Is Seidl's plan optimal for four electrons with a softened Coulomb repulsion?

On a continuous line, the unit cells from x = 0 to 9 have constant densities ρ = A 0.7, B 0.6, C 0.3, D 0.15, E 0.35, F 0.6, G 0.65, H 0.45, J 0.2. Pairs at distance d repel with w = 1/√(d² + 4). V is the least mean repulsion of any plan, a joint distribution of the 4 positions with density ρ.

Bounds on V are rounded outwards (lower ones down, upper ones up), and percentages come from the printed numbers. Numbers after “at least” are rounded down, and those after “within” up, as is the constant κ.

With ∫xρ = 16.7 and ∫x²ρ ≈ 98.033, the mean d² of a pair is at most (2/3)(98.033 − 278.89/4) ≈ 18.87, which would need a fixed centre of mass. As w is falling and convex in d², V ≥ 1.254.

The running totals of ρ are 0.7, 1.3, 1.6, 1.75, 2.1, 2.7, 3.35, 3.8, 4. Seidl's plan puts particles where they reach t, t + 1, t + 2 and t + 3, for t uniform in (0, 1), moving linearly through
t | positions | repulsion, at the unrounded positions
0 | 0, 1.5, 4.71, 6.46 | 1.571
0.1 | 0.14, 1.67, 5, 6.62 | 1.569
0.3 | 0.43, 2, 5.33, 6.92 | 1.566
0.35 | 0.5, 2.17, 5.42, 7 | 1.565
0.6 | 0.86, 3, 5.83, 7.56 | 1.539
0.7 | 1, 3.67, 6, 7.78 | 1.545
0.75 | 1.08, 4, 6.08, 7.89 | 1.556
0.8 | 1.17, 4.14, 6.15, 8 | 1.556
1 | 1.5, 4.71, 6.46, 9 | 1.477
Integrating over t gives V ≤ 1.5488647. The plan would be optimal if w were convex in d, but w is concave below d ≈ 1.41. The tangent at d = 2.55 stays under w down to 0, and using it on that stretch makes w convex and gives V ≥ 1.5341216. The two differ because neighbours come within 1.50.

A plan on cell centres becomes a continuous one, with the same distances, when all particles slide together across their cells. This one gives V ≤ 1.575:
probability | cells | d | repulsion, rounded
0.1 | ABEG | 1, 4, 6, 3, 5, 2 | 0.4472 + 0.2236 + 0.1581 + 0.2774 + 0.1857 + 0.3536 = 1.6456
0.15 | ABFG | 1, 5, 6, 4, 5, 1 | 0.4472 + 0.1857 + 0.1581 + 0.2236 + 0.1857 + 0.4472 = 1.6475
0.3 | ACFH | 2, 5, 7, 3, 5, 2 | 0.3536 + 0.1857 + 0.1374 + 0.2774 + 0.1857 + 0.3536 = 1.4934
0.1 | ADFH | 3, 5, 7, 2, 4, 2 | 0.2774 + 0.1857 + 0.1374 + 0.3536 + 0.2236 + 0.3536 = 1.5313
0.05 | ADGG | 3, 6, 6, 3, 3, 0 | 0.2774 + 0.1581 + 0.1581 + 0.2774 + 0.2774 + 0.5000 = 1.6484
0.05 | BBFG | 0, 4, 5, 4, 5, 1 | 0.5000 + 0.2236 + 0.1857 + 0.2236 + 0.1857 + 0.4472 = 1.7658
0.05 | BEGH | 3, 5, 6, 2, 3, 1 | 0.2774 + 0.1857 + 0.1581 + 0.3536 + 0.2774 + 0.4472 = 1.6994
0.2 | BEGJ | 3, 5, 7, 2, 4, 2 | 0.2774 + 0.1857 + 0.1374 + 0.3536 + 0.2236 + 0.3536 = 1.5313

For a lower bound, take any plan and round each coordinate up or down at random, independently and without bias, to a mesh of spacing h. That adds a variance of h²/6 on average, so if w″ ≤ κ the repulsion rises by at most κh²/6 for each pair, or κh² in all. Here w″ peaks at d² = 6, and κ = 0.0253 suffices. Whatever the plan, each cell's weight goes equally to its ends, giving node occupations m. So for any potential u on the nodes, the rounded plan costs at least the mesh bound, Σmu + min(repulsion − Σu), minimized over all their configurations. For h = 1, with an optimal u rounded:
x = 0, 1, 2, 3, 4, 5, 6, 7, 8, 9: m = 0.35, 0.65, 0.45, 0.225, 0.25, 0.475, 0.625, 0.55, 0.325, 0.1; u = 0.104, 0.257, 0.285, 0.283, 0.321, 0.399, 0.401, 0.283, 0.13, 0
Rounded down, Σmu is 1.1136 and the minimum is 0.4209, with particles at 1, 1, 5 and 7.

Finer meshes, with upper bounds from sliding plans across cells of side h (the best of which stands for V in gap/V), give
h | nodes | mesh bound | κh², rounded up | V ≥ | V ≤ | gap/V | time
1 | 10 | 1.534 | 0.026 | 1.508 | 1.575 | 4.3% | 0.02 s
1/2 | 19 | 1.5493 | 0.0064 | 1.5429 | 1.5525 | 0.62% | 0.02 s
1/4 | 37 | 1.54882 | 0.00159 | 1.54723 | 1.54969 | 0.16% | 0.09 s
1/8 | 73 | 1.54867 | 0.00040 | 1.54827 | 1.54905 | 0.050% | 1 s
1/16 | 145 | 1.548700 | 0.000099 | 1.548601 | 1.548818 | 0.014% | 13 s

In the finest mesh plan, particles can coincide, and the centre of mass has variance 0.41, against 0.43 in Seidl's. A particle's mean distance to its nearest neighbour, by its cell, is (uncertified)
cell | A | B | C | D | E | F | G | H | J
Seidl's plan | 1.80 | 2.28 | 1.86 | 2.30 | 1.85 | 1.65 | 1.73 | 1.71 | 2.19
mesh plan | 1.87 | 2.16 | 1.89 | 2.29 | 1.83 | 1.70 | 1.61 | 1.75 | 2.23

The best of these bounds are 1.548601 ≤ V ≤ 1.548818, so Seidl's plan is too high by at least 0.0030%. Changing the range in w = 1/√(d² + s), and taking the better of the mesh h = 1/8 and the bounds from Seidl's plan:
s | V ≥ | V ≤ | Seidl's plan | which is
0.25 | 1.9747 | 1.9748 | 1.9748 | optimal, as the tangent at d = 0.64 leaves w unchanged at all its distances
1 | 1.8492 | 1.8493 | 1.8493 | optimal, as the tangent at d = 1.28 leaves w unchanged at all its distances
9 | 1.292465 | 1.292774 | 1.296918 | too high by at least 0.32%
36 | 0.83459 | 0.83468 | 0.83996 | too high by at least 0.63%